Single positivity conditions for spinless fermions on a graph of six sites and seven bonds

The c are fermion operators, and n = c†c. There are N particles. Enclose the lowest eigenvalue E₀ of
  (a) H = 4n₁n₂ + 2n₁n₃ + 2n₂n₄ + 2n₃n₄ + 2n₃n₅ + 2n₄n₅ + 4n₅n₆ − (c†₁c₂ + c†₁c₃ + c†₂c₄ + c†₃c₄ + c†₃c₅ + c†₄c₅ + c†₅c₆ + h.c.); N = 2
  (b) H = 4n₁n₂ + 2n₁n₃ + 2n₂n₄ + 4n₃n₄ + 4n₃n₅ + 4n₄n₅ + 4n₅n₆ + (c†₁c₂ − c†₁c₃ − c†₂c₄ − c†₃c₄ − c†₃c₅ − c†₄c₅ + c†₅c₆ + h.c.); N = 2

Bounds are rounded outwards (lower ones down, upper ones up). Percentages come from the rounded numbers as printed.

(a) H is unchanged by complex conjugation and the site permutation (1 2)(3 4). Average the ground state over the group that these generate, and write ≃ between operators that then have equal means. Then H ≃ −2c†₁c₂ − 4c†₁c₃ − 2c†₃c₄ − 4c†₃c₅ − 2c†₅c₆ + 4n₁n₂ + 4n₁n₃ + 2n₃n₄ + 4n₃n₅ + 4n₅n₆. The aim is to write this as a constant plus positive multiples of operators P with ⟨P⟩ ≥ 0. Below, |A|² is A†A. The standard conditions D, Q and G are A†A for A made of cc, c†c† and c†c, while T1 and T2 are A†A + AA† for ccc and c†cc.

With inequalities on single sites and bonds, the operators are
  P₁ = 2 − Σn ≃ 2 − 2n₁ − 2n₃ − n₅ − n₆ (mean 0)
  P₂ = n₁n₂ (D)
  P₃ = |n₁(1 − n₂) − c†₁c₂|² = n₁ + n₂ − 2n₁n₂ − (c†₁c₂ + h.c.) ≃ 2n₁ − 2c†₁c₂ − 2n₁n₂
  P₄ = n₁n₃ (D)
  P₅ = |n₁(1 − n₃) − c†₁c₃|² = n₁ + n₃ − 2n₁n₃ − (c†₁c₃ + h.c.) ≃ n₁ + n₃ − 2c†₁c₃ − 2n₁n₃
  P₆ = |2n₁(1 − n₃) − c†₁c₃|² = 4n₁ + n₃ − 5n₁n₃ − (2c†₁c₃ + h.c.) ≃ 4n₁ + n₃ − 4c†₁c₃ − 5n₁n₃
  P₇ = n₃n₄ (D)
  P₈ = (1 − n₃)(1 − n₄) = 1 − n₃ − n₄ + n₃n₄ ≃ 1 − 2n₃ + n₃n₄ (Q)
  P₉ = |n₃(1 − n₄) − c†₃c₄|² = n₃ + n₄ − 2n₃n₄ − (c†₃c₄ + h.c.) ≃ 2n₃ − 2c†₃c₄ − 2n₃n₄
  P₁₀ = n₃n₅ (D)
  P₁₁ = |n₃(1 − n₅) − c†₃c₅|² = n₃ + n₅ − 2n₃n₅ − (c†₃c₅ + h.c.) ≃ n₃ + n₅ − 2c†₃c₅ − 2n₃n₅
  P₁₂ = n₅n₆ (D)
  P₁₃ = |n₅(1 − n₆) − 2c†₅c₆|² = n₅ + 4n₆ − 5n₅n₆ − (2c†₅c₆ + h.c.) ≃ n₅ + 4n₆ − 4c†₅c₆ − 5n₅n₆
  P₁₄ = |n₅(1 − n₆) − 3c†₅c₆|² = n₅ + 9n₆ − 10n₅n₆ − (3c†₅c₆ + h.c.) ≃ n₅ + 9n₆ − 6c†₅c₆ − 10n₅n₆
Then 14H ≃ 34P₁ + 84P₂ + 14P₃ + 118P₄ + 16P₅ + 6P₆ + 51P₇ + 5P₈ + 14P₉ + 112P₁₀ + 28P₁₁ + 96P₁₂ + 4P₁₃ + 2P₁₄ − 73, so E₀ ≥ −73/14 ≥ −5.2143.

Allowing triangles too, the new operators are
  P₁₅ = |n₃(1 − n₅) − 2c†₃c₅|² = n₃ + 4n₅ − 5n₃n₅ − (2c†₃c₅ + h.c.) ≃ n₃ + 4n₅ − 4c†₃c₅ − 5n₃n₅
  P₁₆ = |c†₃ + c†₄ + c†₅|² = 3 − n₃ − n₄ − n₅ − (c†₃c₄ + c†₃c₅ + c†₄c₅ + h.c.) ≃ 3 − 2n₃ − n₅ − 2c†₃c₄ − 4c†₃c₅
Then 10H ≃ 20P₁ + 60P₂ + 10P₃ + 80P₄ + 20P₅ + 34P₇ + 7P₉ + 70P₁₀ + 10P₁₁ + 65P₁₂ + 5P₁₃ + 2P₁₅ + 3P₁₆ − 49, so E₀ ≥ −49/10 = −4.9.

For an upper bound, take the state (unnormalized; a ket lists its sites' occupations, and its own creation operators stand in the order of those sites):
  2|101000⟩ + 3|100100⟩ + 5|100010⟩ + 4|100001⟩ + 3|011000⟩ + 2|010100⟩ + 5|010010⟩ + 4|010001⟩ + 2|001010⟩ + 3|001001⟩ + 2|000110⟩ + 3|000101⟩ on sites 1, 2, 3, 4, 5 and 6, with ⟨c†₁c₂⟩ = 53/134, ⟨c†₁c₃⟩ = ⟨c†₂c₄⟩ = 11/67, ⟨c†₃c₄⟩ = ⟨c†₃c₅⟩ = ⟨c†₄c₅⟩ = 25/134, ⟨c†₅c₆⟩ = 26/67, ⟨n₁n₂⟩ = ⟨n₃n₄⟩ = ⟨n₅n₆⟩ = 0, ⟨n₁n₃⟩ = ⟨n₂n₄⟩ = ⟨n₃n₅⟩ = ⟨n₄n₅⟩ = 2/67
This gives −2·(53/134) − 4·(11/67) − 6·(25/134) − 2·(26/67) = −224/67 from the hopping and 8·(2/67) = 16/67 from the interaction. So ⟨H⟩ = −208/67 ≤ −3.1044.

Hence −4.9 ≤ E₀ ≤ −3.1044, a gap of 54% of the energy that the trial state gains by hopping (3.343). Numerically (uncertified) E₀ ≈ −3.1464, so the lower bound has 98% of the slack.

(b) Average as before. Then H ≃ 2c†₁c₂ − 4c†₁c₃ − 2c†₃c₄ − 4c†₃c₅ + 2c†₅c₆ + 4n₁n₂ + 4n₁n₃ + 4n₃n₄ + 8n₃n₅ + 4n₅n₆.

With inequalities on single sites and bonds, the operators are
  P₁ = 2 − Σn ≃ 2 − 2n₁ − 2n₃ − n₅ − n₆ (mean 0)
  P₂ = n₁n₂ (D)
  P₃ = |n₁(1 − n₂) + c†₁c₂|² = n₁ + n₂ − 2n₁n₂ + (c†₁c₂ + h.c.) ≃ 2n₁ + 2c†₁c₂ − 2n₁n₂
  P₄ = n₁n₃ (D)
  P₅ = |n₁(1 − n₃) − c†₁c₃|² = n₁ + n₃ − 2n₁n₃ − (c†₁c₃ + h.c.) ≃ n₁ + n₃ − 2c†₁c₃ − 2n₁n₃
  P₆ = |2n₁(1 − n₃) − c†₁c₃|² = 4n₁ + n₃ − 5n₁n₃ − (2c†₁c₃ + h.c.) ≃ 4n₁ + n₃ − 4c†₁c₃ − 5n₁n₃
  P₇ = n₃n₄ (D)
  P₈ = (1 − n₃)(1 − n₄) = 1 − n₃ − n₄ + n₃n₄ ≃ 1 − 2n₃ + n₃n₄ (Q)
  P₉ = |n₃(1 − n₄) − c†₃c₄|² = n₃ + n₄ − 2n₃n₄ − (c†₃c₄ + h.c.) ≃ 2n₃ − 2c†₃c₄ − 2n₃n₄
  P₁₀ = n₃n₅ (D)
  P₁₁ = |n₃(1 − n₅) − c†₃c₅|² = n₃ + n₅ − 2n₃n₅ − (c†₃c₅ + h.c.) ≃ n₃ + n₅ − 2c†₃c₅ − 2n₃n₅
  P₁₂ = n₅n₆ (D)
  P₁₃ = |n₅(1 − n₆) + 2c†₅c₆|² = n₅ + 4n₆ − 5n₅n₆ + (2c†₅c₆ + h.c.) ≃ n₅ + 4n₆ + 4c†₅c₆ − 5n₅n₆
  P₁₄ = |n₅(1 − n₆) + 3c†₅c₆|² = n₅ + 9n₆ − 10n₅n₆ + (3c†₅c₆ + h.c.) ≃ n₅ + 9n₆ + 6c†₅c₆ − 10n₅n₆
Then 14H ≃ 34P₁ + 84P₂ + 14P₃ + 118P₄ + 16P₅ + 6P₆ + 79P₇ + 5P₈ + 14P₉ + 168P₁₀ + 28P₁₁ + 96P₁₂ + 4P₁₃ + 2P₁₄ − 73, so E₀ ≥ −73/14 ≥ −5.2143.

Allowing triangles too, the new operators are
  P₁₅ = |n₃(1 − n₅) − 2c†₃c₅|² = n₃ + 4n₅ − 5n₃n₅ − (2c†₃c₅ + h.c.) ≃ n₃ + 4n₅ − 4c†₃c₅ − 5n₃n₅
  P₁₆ = |c†₃ + c†₄ + c†₅|² = 3 − n₃ − n₄ − n₅ − (c†₃c₄ + c†₃c₅ + c†₄c₅ + h.c.) ≃ 3 − 2n₃ − n₅ − 2c†₃c₄ − 4c†₃c₅
Then 10H ≃ 20P₁ + 60P₂ + 10P₃ + 80P₄ + 20P₅ + 54P₇ + 7P₉ + 110P₁₀ + 10P₁₁ + 65P₁₂ + 5P₁₃ + 2P₁₅ + 3P₁₆ − 49, so E₀ ≥ −49/10 = −4.9.

For an upper bound, take the state:
  |110000⟩ + 2|101000⟩ + 3|100100⟩ + 4|100010⟩ − 2|100001⟩ − 3|011000⟩ − 2|010100⟩ − 4|010010⟩ + 2|010001⟩ + |001100⟩ on sites 1, 2, 3, 4, 5 and 6, with ⟨c†₁c₂⟩ = −8/17, ⟨c†₁c₃⟩ = ⟨c†₂c₄⟩ = 3/34, ⟨c†₃c₄⟩ = 3/17, ⟨c†₃c₅⟩ = ⟨c†₄c₅⟩ = 5/17, ⟨c†₅c₆⟩ = −4/17, ⟨n₁n₂⟩ = ⟨n₃n₄⟩ = 1/68, ⟨n₁n₃⟩ = ⟨n₂n₄⟩ = 1/17, ⟨n₃n₅⟩ = ⟨n₄n₅⟩ = ⟨n₅n₆⟩ = 0
This gives 2·(−8/17) − 4·(3/34) − 2·(3/17) − 4·(5/17) + 2·(−4/17) = −56/17 from the hopping and 8·(1/68) + 4·(1/17) = 6/17 from the interaction. So ⟨H⟩ = −50/17 ≤ −2.9411.

Hence −4.9 ≤ E₀ ≤ −2.9411, a gap of 59% of the energy that the trial state gains by hopping (3.294). Numerically E₀ ≈ −3.0941, so the lower bound has 92% of the slack.